Nucleation of superconductivity at a surface in a reversing magnetic field

The linearized Ginzburg–Landau operator H = −∂²/∂x² + (−i∂/∂y − A(x))² + V(x) acts in the continuum half-plane, with ∂ψ/∂x = ½ψ at x = 0. The field B = A′ is −1 for 0 < x < 1.5 and 1 for x > 1.5, and A(0) = 0. V is −0.5 for 0 < x < 1.5, and otherwise 0. Enclose E, the bottom of the spectrum.

Bounds are rounded outwards (lower ones down, upper ones up), and the least values of G and the parabolas' minima are rounded down. Gaps come from the printed numbers.

Here A = −x and x − 3 in turn. For ψ = e^(iky)f(x), the potential for f is (A − k)² + V, with lowest level E(k).

From above, take f = 12 + x − x² on 0 < x < 4, and 0 elsewhere.
x | ∫f² | ∫f′² | ∫Af² | ∫A²f²
0 to 1.5 | 17289/80 | 3/2 | −101601/640 | 699273/4480
1.5 to 4 | 6625/48 | 335/6 | −41375/384 | 325375/2688
The best k is ⟨A⟩ ≈ −0.7525, with energy 0.1619 + 0.7826 − 0.5663 − 0.1018 (the last from V and the boundary), so E ≤ 0.277.

At k = −0.8, for any continuous F, expanding ∫(f′ + Ff)² ≥ 0 bounds E(k) by the least of G = F′ − F² + (A + 0.8)² + V.
x | F | G | least
0 to 0.25 | −0.5 + 0.48x | 0.37 − 1.12x + 0.7696x² | 0.138
0.25 to 0.5 | −0.53 + 0.6x | 0.4591 − 0.964x + 0.64x² | 0.137
0.5 to 0.75 | −0.55 + 0.64x | 0.4775 − 0.896x + 0.5904x² | 0.137
0.75 to 1 | −0.55 + 0.64x | 0.4775 − 0.896x + 0.5904x² | 0.137
1 to 1.25 | −0.51 + 0.6x | 0.4799 − 0.988x + 0.64x² | 0.131
1.25 to 1.5 | −0.36 + 0.48x | 0.4904 − 1.2544x + 0.7696x² | 0.124
1.5 to 1.75 | 0.24 + 0.08x | 4.8624 − 4.4384x + 0.9936x² | 0.138
1.75 to 2 | −0.18 + 0.32x | 5.1276 − 4.2848x + 0.8976x² | 0.148
2 to 2.25 | −0.5 + 0.48x | 5.07 − 3.92x + 0.7696x² | 0.146
2.25 to 2.5 | −0.68 + 0.56x | 4.9376 − 3.6384x + 0.6864x² | 0.131
2.5 to 2.75 | −0.78 + 0.6x | 4.8316 − 3.464x + 0.64x² | 0.144
2.75 to 3 | −0.78 + 0.6x | 4.8316 − 3.464x + 0.64x² | 0.145
above 3 | −1.68 + 0.9x | 2.9176 − 1.376x + 0.19x² | 0.426
The boundary term has the right sign, as F(0) = −0.5 ≥ −0.5, so E(−0.8) ≥ 0.124, against an uncertified estimate of 0.205.

Outside −4 ≤ k ≤ 2.5, |A − k| ≥ 2.5 for 0 ≤ x ≤ 1.5. Any zero of A − k then has 2.5 magnetic lengths of uniform field on each side. Cut out with Neumann ends, that oscillator starts above 0.98|B|, and the potential is higher everywhere else, so E(k) ≥ 0.98. In between, E(k) − k² is a minimum of functions linear in k, so it's concave and lies above its chords. Fine step potentials bound E(k) at each node:
k | E(k) ≥ | parabola below E back to the last node (rounded) | its minimum
−4 | 9.168 | – | –
−1 | 0.236 | k² + 2.0227k + 1.2587 | 0.235 at −1.01
−0.81 | 0.205 | k² + 1.6468k + 0.8828 | 0.204 at −0.82
−0.7 | 0.214 | k² + 1.5918k + 0.8383 | 0.204 at −0.80
0 | 0.685 | k² + 1.3729k + 0.6850 | 0.213 at −0.69
1.2 | 0.999 | k² − 0.9383k + 0.6850 | 0.464 at 0.47
2.5 | 0.999 | k² − 3.7000k + 3.9990 | 0.576 at 1.85
The weakest stretch, −0.81 to −0.7, gives E ≥ 0.204.

Finite elements at k = −0.805 give E ≤ 0.205471. Adding nodes where the bound is weakest, with each E(k) bounded to five places:
nodes | weakest k | lower | gap/max abs(B) | seconds
2 | −0.12 | −5.9 | 6.1 | 0.5
4 | −0.94 | −0.20 | 0.41 | 0.8
7 | −0.80 | 0.20523 | 2.4e-4 | 1
9 | −0.80 | 0.205406 | 6.5e-5 | 1
With 9 nodes, the parabolas stay above the unrounded upper bound outside [−0.85, −0.79], so any minimizing k lies there.

At k = −0.805, ⟨x⟩ ≈ 1.21, ⟨(A − k)²⟩ ≈ 0.195 and E″ ≈ 1.6, and the regions hold 0.6762 and 0.3238 of the state (uncertified). The band dips at least 0.794 below the bulk Landau level 1.